A particle in a polyiamond of 33 triangles

·· ·· ▲A ▼B ▲C ▼D ·· ·· ··
·· ▲E ▼F ▲G ▼H ▲I ▼J ·· ··
▲K ▼L ▲M ▼N ▲O ▼P ▲Q ·· ··
▼R ▲S ▼T ▲U ▼V ▲W ▼X ▲Y ▼Z
·· ▼a ▲b ▼c ▲d ▼e ▲f ▼g ··

These equilateral triangles of side 1 are joined along their common edges. Bound the lowest eigenvalue λ₁ of the continuum −∇² with hard walls. Is the uncorrected Crouzeix–Raviart level a lower bound?

Bounds are rounded outwards (lower ones down, upper ones up), and the tabulated levels μ are rounded down. Gaps and percentages come from the printed numbers.

The area is 33√3/4, so Faber–Krahn gives λ₁ ≥ 1.271. Along the three lattice directions, chord lengths ℓ are at most (5, 5, 4) in N, T and V; (5, 4, 4) in M, O, P and U; (4, 4, 4) in L and c. Each chord costs at least π²/ℓ², |∇ψ|² is 2/3 of the three squared derivatives' sum, and no triangle, listed or not, has a smaller Σ1/ℓ² than the first, so λ₁ ≥ (2π²/3)(1/25 + 1/25 + 1/16) ≥ 0.9376.

Crouzeix–Raviart functions are linear on each triangle and match only at edge midpoints. Their lowest level μ obeys μu = 16u − 4s, where s sums u over the other edges of an edge's two triangles. By Collatz–Wielandt, the largest s/u for any positive u on the 41 inner edges bounds μ from below:

edge | u | s | s/u ≤
AB | 12 | 24 + 18 = 42 | 3.500
AF | 24 | 12 + 28 + 48 = 88 | 3.667
BC | 18 | 12 + 15 + 36 = 63 | 3.500
CD | 15 | 18 + 36 = 54 | 3.600
CH | 36 | 18 + 15 + 54 + 45 = 132 | 3.667
EF | 28 | 24 + 30 + 48 = 102 | 3.643
EL | 30 | 28 + 27 + 53 = 108 | 3.600
FG | 48 | 24 + 28 + 54 + 69 = 175 | 3.646
GH | 54 | 36 + 48 + 69 + 45 = 198 | 3.667
GN | 69 | 48 + 54 + 72 + 77 = 251 | 3.638
HI | 45 | 36 + 54 + 26 + 49 = 165 | 3.667
IJ | 26 | 45 + 49 = 94 | 3.616
IP | 49 | 45 + 26 + 66 + 40 = 177 | 3.613
KL | 27 | 30 + 14 + 53 = 97 | 3.593
KR | 14 | 27 + 24 = 51 | 3.643
LM | 53 | 30 + 27 + 72 + 65 = 194 | 3.661
MN | 72 | 69 + 53 + 65 + 77 = 264 | 3.667
MT | 65 | 53 + 72 + 49 + 64 = 238 | 3.662
NO | 77 | 69 + 72 + 66 + 75 = 282 | 3.663
OP | 66 | 49 + 77 + 75 + 40 = 241 | 3.652
OV | 75 | 77 + 66 + 69 + 63 = 275 | 3.667
PQ | 40 | 49 + 66 + 31 = 146 | 3.650
QX | 31 | 40 + 45 + 28 = 113 | 3.646
RS | 24 | 14 + 49 + 24 = 87 | 3.625
ST | 49 | 65 + 24 + 24 + 64 = 177 | 3.613
Sa | 24 | 24 + 49 + 14 = 87 | 3.625
TU | 64 | 65 + 49 + 69 + 51 = 234 | 3.657
UV | 69 | 75 + 64 + 51 + 63 = 253 | 3.667
Uc | 51 | 64 + 69 + 26 + 28 = 187 | 3.667
VW | 63 | 75 + 69 + 45 + 42 = 231 | 3.667
WX | 45 | 31 + 63 + 42 + 28 = 164 | 3.645
We | 42 | 63 + 45 + 25 + 21 = 154 | 3.667
XY | 28 | 31 + 45 + 12 + 14 = 102 | 3.643
YZ | 12 | 28 + 14 = 42 | 3.500
Yg | 14 | 28 + 12 + 10 = 50 | 3.572
ab | 14 | 24 + 26 = 50 | 3.572
bc | 26 | 51 + 14 + 28 = 93 | 3.577
cd | 28 | 51 + 26 + 25 = 102 | 3.643
de | 25 | 42 + 28 + 21 = 91 | 3.640
ef | 21 | 42 + 25 + 10 = 77 | 3.667
fg | 10 | 14 + 21 = 35 | 3.500

So μ ≥ 16 − 4×11/3 = 4/3, from AF, CH, GH, HI, MN, OV, UV, Uc, VW, We and ef. Liu's bound 1/λ₁ ≤ 1/μ + (0.1893h)² allows for what such functions miss on triangles of side h. With h = 1 it gives λ₁ ≥ 1.272. From above, take a continuous piecewise linear ψ with these values on the lattice with h = 1/2, where dots lie on the wall:

             ·   ·   ·   ·   ·
           ·   3   3   2   ·
         ·   5   7   6   ·   ·   ·
       ·   7  11  11   8   3   ·
     ·   7  13  16  14   9   ·
   ·   6  13  17  18  15   8   ·
 ·   4  11  16  19  18  14   7   ·   ·   ·
   ·   6  12  16  17  15  11   5   2   ·
     ·   6  11  13  13  10   7   3   ·
       ·   4   6   7   6   5   3   ·
         ·   ·   ·   ·   ·   ·   ·

With Σψ² = 5601 and Σψψ′ = 15232 over neighbouring pairs, λ₁ ≤ 32(16803 − 15232)/(16803 + 15232) ≤ 1.570. On finer meshes, the same two methods give:

h | edges | μ | lower | upper | gap/upper | time
1/2 | 181 | 1.462 | 1.443 | 1.559 | 7.4% | 20 ms
1/4 | 758 | 1.48605 | 1.4811 | 1.5178 | 2.4% | 40 ms
1/8 | 3100 | 1.49425 | 1.4930 | 1.5053 | 0.82% | 90 ms
1/16 | 12536 | 1.49721 | 1.49689 | 1.50121 | 0.29% | 1.1 s (also bounding λ₂ to λ₅)

Given λ₂ ≥ 3.31 from the last mesh, Lehmann–Goerisch with 1997 quartic functions narrows this to 1.499020 ≤ λ₁ ≤ 1.499035.

At h = 1, μ ≈ 1.395. With λ₁ ≈ 1.49903, and from h = 1 to 1/16, μ/λ₁ − 1 is −6.9%, −2.5%, −0.87%, −0.32% and −0.12%. So μ isn't seen to exceed λ₁ on these meshes, though only Liu's term guarantees a bound. That term accounts for 34% of the slack at h = 1/2 and 15% at 1/16.